Rydberg blockade on a ring of 30, at detuning Δ = 1.5

30 atoms are numbered around a ring, and atoms up to three places apart are blockaded. No such pair may be doubly excited. In units of half the Rabi frequency, H = −Σ σˣᵢ − Δk on the allowed configurations, where k counts excited atoms and Δ = 1.5. Bound the lowest energy E₀.

Bounds, including those on Hψ/ψ, ⟨k⟩ and the cliques' levels, are rounded outwards (lower ones down, upper ones up). Widths come from the printed bounds.

Keeping the blockade only inside the cliques {1,2,29,30}, {3,4,5,6}, {7,8,9,10}, {11,12,13,14}, {15,16,17,18}, {19,20}, {21,22,23,24}, {25,26,27,28} enlarges the space, which can only lower the energy. Each clique is then a superatom whose drive grows as √size, with lowest level −(1.5 + √(2.25 + 4×4))/2 > −2.887 and −(1.5 + √(2.25 + 4×2))/2 > −2.351, so E₀ ≥ −7×2.887 − 2.351 = −22.56.

Off-diagonal elements are ≤ 0, so E₀ ≥ min Hψ/ψ for any ψ > 0 (Barta). The N(k) configurations with k excitations leave at most F(k) atoms free to be excited. Take ψ = 0.69ᵏ. Then Hψ/ψ (last column) is lowest for an excited set that leaves the most free:
k | N | such a set | its free atoms | F | −k/0.69 − 1.5k − 0.69F ≥
0 | 1 | {} | {1…30} | 30 | −20.7
1 | 30 | {1} | {5…27} | 23 | −18.82
2 | 345 | {1,5} | {9…27} | 19 | −19.01
3 | 1900 | {1,5,9} | {13…27} | 15 | −19.2
4 | 5100 | {1,5,9,13} | {17…27} | 11 | −19.39
5 | 6006 | {1,5,9,13,17} | {21…27} | 7 | −19.58
6 | 2310 | {1,5,9,13,17,21} | {25,26,27} | 3 | −19.77
7 | 120 | {1,5,9,13,17,21,25} | {} | 0 | −20.65
So this ψ gives E₀ ≥ −20.70. From above, ψ = 0.65ᵏ weights the rows by N×0.4225ᵏ ≈ 1, 12.7, 61.6, 143, 163, 80.9, 13.1, 0.288. The unrounded weights give ⟨k⟩ ≥ 3.578, so E₀ ≤ −(1.5 + 2/0.65)⟨k⟩ ≤ −16.37.

Now let ψ be any function of k. Barta gives E₀ ≥ −19.52 if every ratio r(k) = ψ(k+1)/ψ(k) has F(k)r(k) ≤ 19.52 − 1.5k − k/r(k−1). Rounding each down:
  r(0) = 19.52/30 → 0.65
  r(1) = (19.52 − 1.5 − 1/0.65)/23 → 0.716
  r(2) = (19.52 − 3 − 2/0.716)/19 → 0.722
  r(3) = (19.52 − 4.5 − 3/0.722)/15 → 0.724
  r(4) = (19.52 − 6 − 4/0.724)/11 → 0.726
  r(5) = (19.52 − 7.5 − 5/0.726)/7 → 0.733
  r(6) = (19.52 − 9 − 6/0.733)/3 → 0.778
and finally 19.52 − 10.5 − 7/0.778 ≈ 0.023 ≥ 0. This is a tridiagonal eigenproblem with squared off-diagonals (k+1)F(k) = 30, 46, 57, 60, 55, 42, 21. Rayleigh's upper bound replaces F(k) by its mean (k+1)N(k+1)/N(k), giving 30, 2²×345/30 ≈ 46.0, 3²×1900/345 ≈ 49.6, 4²×5100/1900 ≈ 42.9, 5²×6006/5100 ≈ 29.4, 6²×2310/6006 ≈ 13.8, 7²×120/2310 ≈ 2.55.

Barta's and Rayleigh's bounds, each optimized separately, with parameters counted after symmetry and widths relative to the 6.2076 that driving provably gains below −10.5:
  ψ(k), from the two tridiagonal eigenvalues (7 parameters): [−19.5147, −16.4297], 50%
  × a factor per free atom (8 parameters, 0.1 s): [−17.5983, −16.6473], 15%
  × pair factors at distance 2 in the blockade graph (10 parameters, 0.1 s): [−17.0630, −16.6718], 6.3%
  eigenvector (all 15,812 configurations): [−16.7077, −16.7076]

Elsewhere ψ(k) gives [−5.81, −5.67] at Δ = −4, [−13.52, −11.86] at Δ = 0, [−21.91, −18.35] at Δ = 2 and [−141.05, −140.12] at Δ = 20. For large Δ the ends approach −7Δ − 21/Δ and −7Δ − 2.55/Δ.